Sum-rule bounds on the polarizability of LiBe

LiBe has a bond of 2.57 Å, with z pointing from Li to Be. Ĥ is the Coulomb Hamiltonian of 3 electrons in all 26 cc-pVDZ orbitals outside a frozen core of 4 electrons, where Hartree–Fock (ROHF) fills 3σ² 4σ¹. Its rounded integrals define a finite-basis problem, not the continuum one. Energies are in Eh, with totals counted from E(ROHF) = −22.003 Eh. The lowest spin-averaged Fock levels are 3σ −0.287 (61% on Be), 4σ −0.053 (82% on Be), 5σ 0.020 (88% on Li), 1π 0.029 (88% on Li), 6σ 0.081 and 2π 0.105. Percentages are uncertified weights of orbitals on atoms and, below, of vectors in excitations i → a of the ROHF determinant (only the largest are listed).

ψ is the lowest of 1628 ²A₁ states (in C₂v). An excited state n, at ω above it, has strength s = |⟨n|Z|ψ⟩|², where Z sums the electrons' coordinates. Bound α_zz = 2Σs/ω, and likewise α_xx, in atomic units, from the sums m_k = Σsωᵏ, which are expectation values in ψ, and a sharp floor under ω. Bounds are rounded outwards. Widths are taken from the printed bounds; other table entries, intermediate steps and diagnostics use unrounded values.

Z takes ψ into 1627 excited ²A₁ states, as 54% 4σ → 5σ, 14% 3σ → 4σ and 6.1% 4σ → 8σ. The lowest (60% 4σ → 5σ) has ω ≥ Δ = 0.044. Both ψ and Δ come from an untimed diagonalization, and are then verified. The sums are m₀ = 12.1102, m₁ = 1.43335, m₂ = 0.338034 and m₃ = 0.133893. Putting every ω at Δ gives Unsöld's α_zz ≤ 2m₀/Δ = 24.220/0.044 ≈ 551. The mean is a₁ = m₁/m₀ = 0.11836, so by convexity α_zz ≥ 24.220/0.11836 ≈ 204. With the variance b₁² = m₂/m₀ − a₁² ≈ 0.013904, the worst case is a 2×2 matrix with elements a₁, b₁ and a* that has one level at Δ. That needs a* = 0.044 + 0.013904/(0.11836 − 0.044) ≈ 0.2310, so α_zz ≤ 24.220/(0.11836 − 0.013904/0.2310) ≈ 417. From m₃ the true element is a₂ ≈ 0.4392, and 24.220/(0.11836 − 0.013904/0.4392) ≈ 279 is a lower bound again. In general the sums through m_2k fix k Lanczos steps, and α_zz = 2m₀/(a₁ − b₁²/(a₂ − b₂²/…)). As the derivatives of 1/ω alternate in sign, this is too low when cut off after a_k (Gauss), and too high when closed by the a* that puts a pole at Δ (Radau):
k | a_k | b_k | a* | α_zz ≥ | ≤ | width/middle
1 | 0.1184 | 0.1179 | 0.2310 | 204 | 417 | 69%
2 | 0.4392 | 0.3128 | 0.5140 | 279 | 388 | 33%
3 | 0.7940 | 0.3910 | 0.5901 | 325 | 378 | 15%
4 | 1.136 | 0.6059 | 0.7165 | 343 | 373 | 8.4%
5 | 1.273 | 0.5593 | 0.6059 | 352 | 369 | 4.7%
6 | 1.074 | 0.6426 | 0.9257 | 357.9 | 367.2 | 2.6%
7 | 1.401 | 0.6280 | 0.8729 | 361.7 | 366.6 | 1.3%
8 | 1.393 | 0.6091 | 0.7578 | 363.7 | 366.2 | 0.69%
9 | 1.300 | 0.5784 | 0.6614 | 364.6 | 366.0 | 0.38%

The 9 steps take 27 ms. At k = 2, Gauss puts the rounded strengths 10.93 at 0.080 and 1.18 at 0.478, and Radau 7.69 at 0.044, 4.25 at 0.227 and 0.16 at 0.801. The uncertified spectrum's main lines are 6.71 at 0.045 (60% 4σ → 5σ), 2.33 at 0.111 (54% 3σ → 4σ) and 0.691 at 0.273 (42% 4σ → 8σ). Radau's pole at Δ gives 90% of its bound, and the real level 82% of α_zz. The upper side has 21% of the unrounded slack. The oscillator strengths sum to 2m₁ = 2.87, against 3 active electrons.

X takes ψ into 1462 excited ²B₁ states, as 34% 3σ → 1π, 16% 3σ → 2π and 13% 4σ → 2π. The lowest (50% 4σ → 1π) has ω ≥ Δ = 0.027. Here m₀ = 7.160, so α_xx ≤ 14.32/0.027 ≈ 531, and then:
k | a_k | b_k | a* | α_xx ≥ | ≤ | width/middle
1 | 0.1827 | 0.1172 | 0.1152 | 78.3 | 225.6 | 97%
2 | 0.5237 | 0.3216 | 0.2802 | 91.5 | 152.6 | 50%
3 | 0.6201 | 0.3683 | 0.4260 | 99.2 | 134.1 | 30%
4 | 0.9855 | 0.5563 | 0.5802 | 103 | 126 | 20%
5 | 1.266 | 0.6989 | 0.7390 | 106 | 121 | 13%
6 | 1.322 | 0.6355 | 0.7202 | 108.5 | 118.5 | 8.8%

By each table's last row, the anisotropy α_zz − α_xx lies in [246.1, 257.5], and its sign is settled at k = 2. The mean, (α_zz + 2α_xx)/3, lies in [193.8, 201.0]. At a frequency ν < 0.044, 2/ω becomes 1/(ω − ν) + 1/(ω + ν). At k = 9, the ν² coefficient of α_zz lies in [150088, 155318], and α_zz(ν) in:
ν | k = 1 | k = 2 | k = 9
0.013 | [207, 455] | [286, 422] | [392.2, 394.7]
0.026 | [215, 628] | [312, 576] | [514, 526]
0.04 | [231, 2293] | [371, 2055] | [1400, 1756]

Changing Li–Be from 2.57 Å, with new orbitals:
Li–Be | Δ | m₀ | a₁ | b₁ | α_zz at k = 1 | at k = 9
2.20 Å | 0.044 | 10.63 | 0.1425 | 0.155 | [149, 360] | [305.0, 306.4]
3.50 Å | 0.053 | 12.69 | 0.1036 | 0.0882 | [245, 385] | [353.84, 354.30]
4.10 Å | 0.061 | 11.54 | 0.1112 | 0.0902 | [207, 309] | [288.43, 288.59]

So α_zz is higher at 2.57 Å than at any other value shown.